Two qubits with ZZ coupling, and one mode with anisotropic coupling

With Pauli matrices X, Y, Z and an untruncated oscillator a, in units of a's quantum,
H = 0.5(Z₁ + Z₂) + 0.25Z₁Z₂ + a†a + [(X₁ + X₂ − 0.5i(Y₁ + Y₂))a† + h.c.].
Bound the ground energy E from below, by sums of squares and by constraints on the ground state's moments.

Bounds are rounded outwards (lower ones down, upper ones up). Gaps and percentages come from the printed numbers, unless stated otherwise.

H is real and commutes with Z₁Z₂(−1)^(a†a) and the relabelling (2 → 1, 1 → 2). A Ritz state with up to 20 quanta gives E ≤ −4.10660, which is S ≈ 3.36 below the uncoupled level at −0.750. Dropping the square A†A with A = X₁ + X₂ − 0.5i(Y₁ + Y₂) + a leaves −2.5 − 0.5(Z₁ + Z₂) − 2X₁X₂ − 0.5Y₁Y₂ + 0.25Z₁Z₂, so E ≥ −5.2500, a gap of 0.34 S.

Any other squares A†A may be dropped too, if what remains acts on the qubits alone. Letting A combine a, a† and qubit operators of the same symmetry gives −4.2566, closing 87% of that gap. Further terms in A, the best pair first, with the runners-up in brackets:
Z₁Z₂a and Z₁Z₂a†: −4.1796, 94% closed (in their place, the pair with Y₁Y₂a would reach about −4.1869 and that with X₁X₂a −4.2458).
(Z₁a + Z₂a) and (Z₁a† + Z₂a†): −4.1440, 97% closed (in their place, the pair with X₁X₂a would reach about −4.1737 and that with Y₁Y₂a −4.1737).
X₁X₂a and X₁X₂a†: −4.1199, 99% closed (in their place, the pair with (i(X₁Y₂a + Y₁X₂a)) would reach about −4.1199 and that with Y₁Y₂a −4.1199).

Pruned and rounded, such a certificate is H = R + Σ Qᵢⱼvᵢ†vⱼ, with Q positive semidefinite and given by its lower triangle:
v = (X₁ + X₂, i(Y₁ + Y₂), X₁Z₂ + Z₁X₂, i(Y₁Z₂ + Z₁Y₂), a, a†, Z₁Z₂a, Z₁Z₂a†),
Q = [0.505; −0.109, 0.286; 0.016, −0.264, 0.286; −0.046, 0.016, −0.109, 0.505; 0.46, −0.174, 0.075, −0.011, 0.458; 0.04, 0.076, −0.075, −0.011, 0, 0.042; −0.011, 0.075, −0.174, 0.46, 0.015, 0, 0.458; −0.011, −0.075, 0.076, 0.04, 0, −0.015, 0, 0.042].
Expanding reproduces H's terms with oscillators, here up to adjoints and relabelling:
X₁a: 0.46 + 0.04 + 0.46 + 0.04 = 1
iY₁a: 0.174 + 0.076 + 0.174 + 0.076 = 0.5
a†a: 0.458 + 0.042 + 0.458 + 0.042 = 1
X₁Z₂a: 0.075 − 0.075 + 0.075 − 0.075 = 0
iY₁Z₂a: 0.011 − 0.011 + 0.011 − 0.011 = 0
Z₁Z₂a†a: 2·0.015 − 2·0.015 = 0
What remains is R = −3.248 − 0.964X₁X₂ − 0.96(Y₁Y₂ + Z₁Z₂), whose lowest eigenvalue gives E ≥ −4.212. This short version closes 91% of the first gap.

Allowing every A that is linear in the oscillator is the same as minimizing ⟨H⟩ over moments of degree 2 with all ⟨A†A⟩ ≥ 0, and gives −4.1199. An eigenstate also has ⟨[H, O]⟩ = 0, which that optimum violates. Of the most violated cases, these four gain most, with shares from unrounded bounds:
[H, X₁a] = −1 − 0.5Z₁ − X₁X₂ + 0.5iX₁Y₂ − X₁a + iY₁a + 0.5iY₁Z₂a + Z₁a² − Z₁a†a has the mean 0.12. Imposed alone, it closes 21% of what is left.
[H, iY₁Z₂a] = −0.5Z₂ + 0.5iY₁X₂ + Y₁Y₂ − Z₁Z₂ + 0.5X₁a + X₁Z₂a − iY₁Z₂a − i(Y₁X₂a² − Y₁X₂a†a) + 2(Y₁Y₂a² + Y₁Y₂a†a − Z₁Z₂a² − Z₁Z₂a†a) has the mean 0.11. Imposed alone, it closes under 1% of what is left.
[H, X₁Z₂a] = −Z₂ + 0.5(X₁X₂ − Z₁Z₂) − iX₁Y₂ + 0.5iY₁a − X₁Z₂a + iY₁Z₂a − X₁X₂a² + X₁X₂a†a + Z₁Z₂a² − Z₁Z₂a†a − 2i(X₁Y₂a² + X₁Y₂a†a) has the mean −0.022. Imposed alone, it closes under 1% of what is left.
[H, iY₁a] = −0.5 − Z₁ − iY₁X₂ − 0.5Y₁Y₂ + X₁a − iY₁a + 0.5X₁Z₂a − 2(Z₁a² + Z₁a†a) has the mean −0.040. Imposed alone, it closes under 1% of what is left.
A ground state has ⟨O†[H, O]⟩ ≥ 0 as well, since O cannot lower its energy. One case limits the fourth moment:
O = a²: ⟨2(X₁a†²a + X₂a†²a) − i(Y₁a†²a + Y₂a†²a) + 2a†²a²⟩ ≤ 0.

In the table O runs over the products whose commutator fits the degree, and ⟨Oᵢ†[H, Oⱼ]⟩ is a positive matrix.
constraints | moments | lower bound | gap/S | time
degree 2: squares | 19 | −4.1199 | 0.0040 | 10 ms
and [H, O] | 19 | −4.1127 | 0.0018 | 20 ms
and O†[H, O] | 19 | −4.1127 | 0.0018 | 40 ms
degree 4: squares alone | 44 | −4.1199 | 0.0040 | 40 ms
and O†[H, O] for O = a² | 44 | −4.1093 | 8.0e-4 | 20 ms
and [H, O] | 44 | −4.1087 | 6.3e-4 | 20 ms
and O†[H, O] | 44 | −4.10690* | 8.9e-5 | 0.1 s
*Proved, but the solver was too inaccurate to tell whether these constraints give more.
Squares of degree 4 alone gain nothing, as their quartic terms cannot cancel. The solver's residuals are bounded with the ground state's ‖aᵏψ‖ ≤ 3ᵏ, which follows from taking those powers for O. Maximizing ⟨H⟩ under the last row's constraints gives E ≤ −4.1005 with no trial state.

With ⟨H⟩ held below the Ritz bound, the sixth row encloses these moments of the equal mixture of ground states:
moment | first row's optimum (uncertified) | proved
⟨Z₁⟩ | −0.101 | [−0.095, −0.089]
⟨Z₁Z₂⟩ | −0.047 | [−0.029, −0.024]
⟨X₁a⟩ | −1.939 | [−1.96, −1.93]
⟨iY₁a⟩ | −0.063 | [−0.068, −0.058]
⟨a²⟩ | 3.815 | [3.80, 3.85]
⟨a†a⟩ | 3.875 | [3.86, 3.93]